Two strictly correlated electrons in a nanocrystal of 10 cubes

In continuous space, the density ρ is constant on unit cubes, listed with their lowest corners: A (0,1,0) 0.25, B (0,1,1) 0.25, C (1,1,1) 0.2, D (2,2,1) 0.1, E (1,0,2) 0.25, F (0,1,2) 0.1, G (1,1,2) 0.3, H (1,2,2) 0.25, J (2,2,2) 0.25, K (0,1,3) 0.05. Pairs at distance d repel with w = 1/d. V is the least mean repulsion of any plan, a joint distribution of the 2 positions with density ρ.

Bounds on V are rounded outwards (lower ones down, upper ones up). Gaps come from the printed numbers.

With ∫rρ = (2.7, 3.35, 4) and ∫r²ρ = 20.60, the mean d² of a pair is at most 2(20.60 − 34.51/2) = 6.69, which would need a fixed centre of mass. As w is falling and convex in d², V ≥ 0.386.

A plan on cell centres becomes a continuous one, with the same distances, when all particles slide together across their cells. This one gives V ≤ 0.492:
probability | cells | d² | repulsion, rounded
0.25 | AG | 5 | 0.447
0.25 | BJ | 6 | 0.408
0.05 | CE | 2 | 0.707
0.05 | CF | 2 | 0.707
0.05 | CH | 2 | 0.707
0.05 | CK | 5 | 0.447
0.05 | DF | 6 | 0.408
0.05 | DG | 3 | 0.577
0.2 | EH | 4 | 0.500

For a lower bound, take any plan and round each coordinate up or down at random, independently and without bias, to a mesh of spacing h. That adds a variance of h²/6 on average, so if w″ ≤ κ the repulsion rises by at most κh²/6 for each pair and axis, or κh²/2 in all. Lowering 1/d to (3c² − d²)/(2c³) for d < c makes κ = 2/c³. Whatever the plan, each cell's weight goes equally to its corners, giving node occupations m. So for any potential u on the nodes, the rounded plan costs at least the mesh bound, Σmu + min(repulsion − Σu), minimized over all their configurations. For h = 1 and c = 2.6, with an optimal u rounded:
y = 1, z = 0, x = 0, 1: m = 0.03125, 0.03125; u = 0, 0.015
y = 2, z = 0, x = 0, 1: m = 0.03125, 0.03125; u = 0.01, 0.032
y = 1, z = 1, x = 0, 1, 2: m = 0.0625, 0.0875, 0.025; u = 0.066, 0.125, 0.105
y = 2, z = 1, x = 0, 1, 2, 3: m = 0.0625, 0.0875, 0.0375, 0.0125; u = 0.077, 0.15, 0.122, 0.049
y = 3, z = 1, x = 2, 3: m = 0.0125, 0.0125; u = 0.049, 0.004
y = 0, z = 2, x = 1, 2: m = 0.03125, 0.03125; u = 0.068, 0.073
y = 1, z = 2, x = 0, 1, 2: m = 0.04375, 0.1375, 0.09375; u = 0.101, 0.187, 0.166
y = 2, z = 2, x = 0, 1, 2, 3: m = 0.04375, 0.1375, 0.1375, 0.04375; u = 0.118, 0.215, 0.195, 0.076
y = 3, z = 2, x = 1, 2, 3: m = 0.03125, 0.075, 0.04375; u = 0.105, 0.109, 0.028
y = 0, z = 3, x = 1, 2: m = 0.03125, 0.03125; u = 0.054, 0.044
y = 1, z = 3, x = 0, 1, 2: m = 0.01875, 0.0875, 0.06875; u = 0.073, 0.146, 0.117
y = 2, z = 3, x = 0, 1, 2, 3: m = 0.01875, 0.0875, 0.1, 0.03125; u = 0.09, 0.163, 0.129, 0.059
y = 3, z = 3, x = 1, 2, 3: m = 0.03125, 0.0625, 0.03125; u = 0.09, 0.07, 0.008
y = 1, z = 4, x = 0, 1: m = 0.00625, 0.00625; u = 0, 0.027
y = 2, z = 4, x = 0, 1: m = 0.00625, 0.00625; u = 0.017, 0.044
Rounded down, Σmu is 0.2348 and the minimum is 0.1380, with particles at (1, 1, 2) and (2, 2, 2).

Finer meshes, with upper bounds from sliding plans across cells of side h (the best of which stands for V in gap/V), give
h | nodes | c | mesh bound | κh²/2, rounded up | V ≥ | V ≤ | gap/V | time
1 | 41 | 2.6 | 0.372 | 0.057 | 0.315 | 0.492 | 41% | 0.02 s
1/2 | 181 | 2.3 | 0.408 | 0.021 | 0.387 | 0.441 | 13% | 0.08 s
1/3 | 481 | 2.3 | 0.4141 | 0.0092 | 0.4049 | 0.4324 | 6.4% | 0.3 s
1/4 | 1001 | 2.2 | 0.4189 | 0.0059 | 0.4130 | 0.4293 | 3.8% | 2 s

Averages over the finest plan (uncertified):
one electron in | its partner's position | distance
A, around (0.5, 1.5, 0.5) | (1.5, 1.7, 2.6) | 2.4
B, around (0.5, 1.5, 1.5) | (2.2, 2.0, 2.6) | 2.4
C, around (1.5, 1.5, 1.5) | (1.2, 1.8, 3.0) | 2.2
D, around (2.5, 2.5, 1.5) | (0.9, 1.3, 2.5) | 2.4
E, around (1.5, 0.5, 2.5) | (1.4, 2.4, 2.0) | 2.2
F, around (0.5, 1.5, 2.5) | (2.4, 2.1, 1.7) | 2.3
G, around (1.5, 1.5, 2.5) | (0.9, 1.8, 0.8) | 2.4
H, around (1.5, 2.5, 2.5) | (1.2, 0.8, 1.8) | 2.3
J, around (2.5, 2.5, 2.5) | (0.7, 1.4, 1.8) | 2.4
K, around (0.5, 1.5, 3.5) | (1.6, 1.6, 1.5) | 2.3